Classical Heisenberg spins on the pyrochlore lattice, with J₁, J₂ and J₄

The infinite pyrochlore lattice has sites (0,0,0), (1,1,0), (1,0,1), (0,1,1), repeated with periods (2,2,0), (2,0,2) and (0,2,2), with metric R² = x² + y² + z². Each site has a classical unit vector S in three dimensions, and H = Σ J Sᵢ·Sⱼ, counting each pair once, with couplings labelled by symmetry class.

class | R² | example | pairs per site
1 | 2 | (0,0,0) to (1,1,0) | 3
2 | 6 | (0,0,0) to (2,−1,1) | 6
4 | 10 | (0,0,0) to (−3,1,0) | 6

Bound the ground-state energy per site, E₀, for (J₁, J₂, J₄) = (−12, 1, 1), (−6, 4, −3), (6, 1, 1) and (10, −7, 2).

Decimal bounds are rounded outwards (lower ones down, upper ones up). The field that saturates the spins is rounded up, and gaps come from the printed bounds.

The Luttinger–Tisza method relaxes |S| = 1 on every site to ⟨|S|²⟩ = 1 on average. The energy is then a quadratic form in Fourier modes, so E₀ ≥ min λ(k), where λ is the lowest eigenvalue of Λ = ½ Σ J e^(ik·r), summed over the separations r from one sublattice to another. Here k·r = ux + vy + wz, and the sublattices are those of (0,0,0), (0,1,1), (1,0,1) and (1,1,0). The nonzero upper entries are
Λ₁₂ = J₁ cos(v+w) + J₂(cos(2u+v−w) + cos(2u−v+w)) + J₄(cos(3v−w) + cos(v−3w))
Λ₁₃ = J₁ cos(u+w) + J₂(cos(u+2v−w) + cos(u−2v−w)) + J₄(cos(3u−w) + cos(u−3w))
Λ₁₄ = J₁ cos(u+v) + J₂(cos(u−v+2w) + cos(u−v−2w)) + J₄(cos(3u−v) + cos(u−3v))
Λ₂₃ = J₁ cos(u−v) + J₂(cos(u+v+2w) + cos(u+v−2w)) + J₄(cos(3u+v) + cos(u+3v))
Λ₂₄ = J₁ cos(u−w) + J₂(cos(u+2v+w) + cos(u−2v+w)) + J₄(cos(3u+w) + cos(u+3w))
Λ₃₄ = J₁ cos(v−w) + J₂(cos(2u+v+w) + cos(2u−v−w)) + J₄(cos(3v+w) + cos(v+3w))

Symmetric points of the zone, with some exact eigenvalues, are:
k₁ = (0°, 0°, 0°): −J₁ − 2J₂ − 2J₄ (×3), 3J₁ + 6J₂ + 6J₄
k₂ = (90°, 0°, 0°): 2J₂ − J₁ − 2J₄ (×2), J₁ − 2J₂ + 2J₄ (×2)
k₃ = (90°, 45°, 0°): J₁ − 2J₂ (×2), 2J₂ − J₁ (×2)
k₄ = (45°, 45°, 45°): 2J₁ − 4J₄, 0, 2J₄ − J₁ (×2)

For (−12, 1, 1), in terms of each class's mean C = ⟨Sᵢ·Sⱼ⟩, the energy per site is E = −36C₁ + 6C₂ + 6C₄ ≥ −48. A squared sum of the spins a, b, c, … of a cluster is never negative, and averaging it over the cluster's symmetry images constrains these means. Brackets give the classes of its pairs. Elaborate squares can do better than simple ones, but are listed only where they match the best bound from λ.
On the tetrahedron a (−1,−1,0), b (0,0,0), c (1,0,1), d (0,1,1) [ab, bc, bd, cd in class 1; ac, ad in 2], L₁ = ⟨|a − 2b + c + d|²⟩ = 7 − 10C₁ + 4C₂ ≥ 0.
On the tetrahedron a (3,−1,0), b (2,2,0), c (1,0,1), d (4,1,1) [ac, ad, bc, bd in 2; ab, cd in 4], ⟨|a + b + c + d|²⟩ = 4 + 8C₂ + 4C₄, so L₂ = 1 + 2C₂ + C₄ ≥ 0.
On a (3,0,−1), b (4,0,0), c (1,1,0), d (2,2,0), e (1,0,1) [ab, cd, ce in 1; ac, ad, de in 2; ae, bd in a further class 3, with R² = 8; bc, be in 4], ⟨|b + 2c − a − d − e|²⟩ = 8 − 10C₁ + 2C₄, so L₃ = 4 − 5C₁ + C₄ ≥ 0. So E + 573/20 = (21/20)L₁ + (9/10)L₂ + (51/10)L₃ ≥ 0.
In floating point, λ = −24, −12, −14, −28 at the symmetric points. The least found is −28, at k₄. A grid of N steps along each reciprocal period misses at most B(2π/N)²/8, where B sums bounds on Λ's second derivatives in those phases. With B = 36, the grids N = 8, 64, 8192 (refined only where needed, in interval arithmetic) each have the least λ = −28, and so prove E₀ ≥ −30.8, −28.044, −28.0001, in 0.8 s. The eigenvector at (45°, 45°, 45°) would need |S|² = (0, 4/3, 4/3, 4/3) on the sublattices.
Coplanar spins at azimuth k·r + φ on the site at r (one φ for each sublattice), with k = (24.1°, 24.1°, 24.1°), φ = (0°, 0°, 0°, 0°), all at polar angle 90° (as whenever none is given), have C = (0.833266, 0.555399, 0.277532) and E ≤ −24.9999. Noncoplanar spins, optimized in the 32-site cell with periods (4,4,0), (4,0,4), (0,4,4) (directions not listed), have C = (0.658248, 0, −0.658248) and E ≤ −27.6464. So −28.0001 ≤ E₀ ≤ −27.6464. Relative to the size of the upper bound, the gaps were 74% (bonds), 3.6% (squares) and 1.3% (Luttinger–Tisza). The lower bound used only ⟨|S|²⟩ = 1, so it holds for every mode. The uniform mode has eigenvalue −24, so at magnetization M, E ≥ −28.0001 + 4.0001M², and a field h ≥ 8.01, which adds −hM, saturates the spins.

For (−6, 4, −3), E = −18C₁ + 24C₂ − 18C₄ ≥ −60.
On the tetrahedron a (−1,−1,0), b (0,0,0), c (2,−1,1), d (1,0,1) [ab, bd, cd in 1; ad, bc in 2; ac in 4], ⟨|a − b − c + d|²⟩ = 4 − 6C₁ + 4C₂ − 2C₄, so L₄ = 2 − 3C₁ + 2C₂ − C₄ ≥ 0.
On (2,2,0), (1,0,1), (3,1,2) [all pairs in class 2], ⟨|a + b + c|²⟩ = 3 + 6C₂, so L₅ = 1 + 2C₂ ≥ 0.
On the tetrahedron a (0,0,0), b (−3,1,0), c (−3,0,1), d (0,1,1) [ad, bc in 1; ab, ac, bd, cd in 4], ⟨|a − b − c + d|²⟩ = 4 + 4C₁ − 8C₄, so L₆ = 1 + C₁ − 2C₄ ≥ 0. So E + 174/7 = (54/7)L₄ + (30/7)L₅ + (36/7)L₆ ≥ 0.
Here λ = −12, −20, −14, 0 at the symmetric points. The least found is −22.7120, at k = (72.6°, 0°, 0°). With B = 75, the grids N = 8, 64, 8192 have the least λ = −22.4348, −22.7093, −22.7120, and so prove E₀ ≥ −28.3, −22.800, −22.7121, in 1 s.
Coplanar spins with k = (72.6°, 0°, 0°), φ = (0°, 0°, 180°, 180°) have C = (0.133973, −0.473077, 0.497038) and E ≤ −22.7120. So −22.7121 ≤ E₀ ≤ −22.7120. The gaps were 164% (bonds), 9.4% (squares) and 0.00044% (Luttinger–Tisza, all from the grid and rounding).

For (6, 1, 1), E = 18C₁ + 6C₂ + 6C₄ ≥ −30.
On the regular tetrahedron a (0,0,0), b (1,1,0), c (1,0,1), d (0,1,1) [all pairs in class 1], ⟨|a + b + c + d|²⟩ = 4 + 12C₁, so L₇ = 1 + 3C₁ ≥ 0.
On the tetrahedron a (−1,−1,0), b (0,0,0), c (−3,0,1), d (0,1,1) [ab, bd in 1; ac, ad in 2; bc, cd in 4], ⟨|a + b + c + d|²⟩ = 4 + 4C₁ + 4C₂ + 4C₄, so L₈ = 1 + C₁ + C₂ + C₄ ≥ 0. So E + 10 = 4L₇ + 6L₈ ≥ 0.
Here λ = −10, −6, −4, −4 at the symmetric points. The least found is −10, at k₁.
Collinear spins with k = (0°, 0°, 0°), φ = (0°, 0°, 180°, 180°) have C = (−1/3, −1/3, −1/3) and E = −10. So E₀ = −10. The gaps were 200% (bonds) and 0 (squares).

For (10, −7, 2), E = 30C₁ − 42C₂ + 12C₄ ≥ −84.
On a (1,1,0), b (2,2,0), c (1,0,1), d (0,1,1), e (2,3,1), f (2,0,2) [ab, ac, ad, be, cd, cf in 1; ae, af, bc, bd, df in 2; bf, de in 3; ce, ef in 4], ⟨|a − b + c + d − e − f|²⟩ = 6 + 4C₁ − 10C₂, so L₉ = 3 + 2C₁ − 5C₂ ≥ 0.
On the sites of L₂, ⟨|a + b − c − d|²⟩ = 4 − 8C₂ + 4C₄, so L₁₀ = 1 − 2C₂ + C₄ ≥ 0. So E + 152/5 = (38/5)L₇ + (18/5)L₉ + 12L₁₀ ≥ 0.
Here λ = 0, −28, −24, −6 at the symmetric points. The least found is −28.0030, at k = (90°, 5.9°, 5.9°). With B = 87, the grids N = 8, 64, 8192 have the least λ = −28, −28.0030, −28.0030, and so prove E₀ ≥ −34.8, −28.11, −28.0031, in 7 s.
Coplanar spins with k = (90°, 0°, 0°), φ = (0°, 180°, 0°, 180°) have C = (−1/3, 1/3, −1/3) and E = −28. So −28.0031 ≤ E₀ ≤ −28. The gaps were 200% (bonds), 8.6% (squares) and 0.011% (Luttinger–Tisza).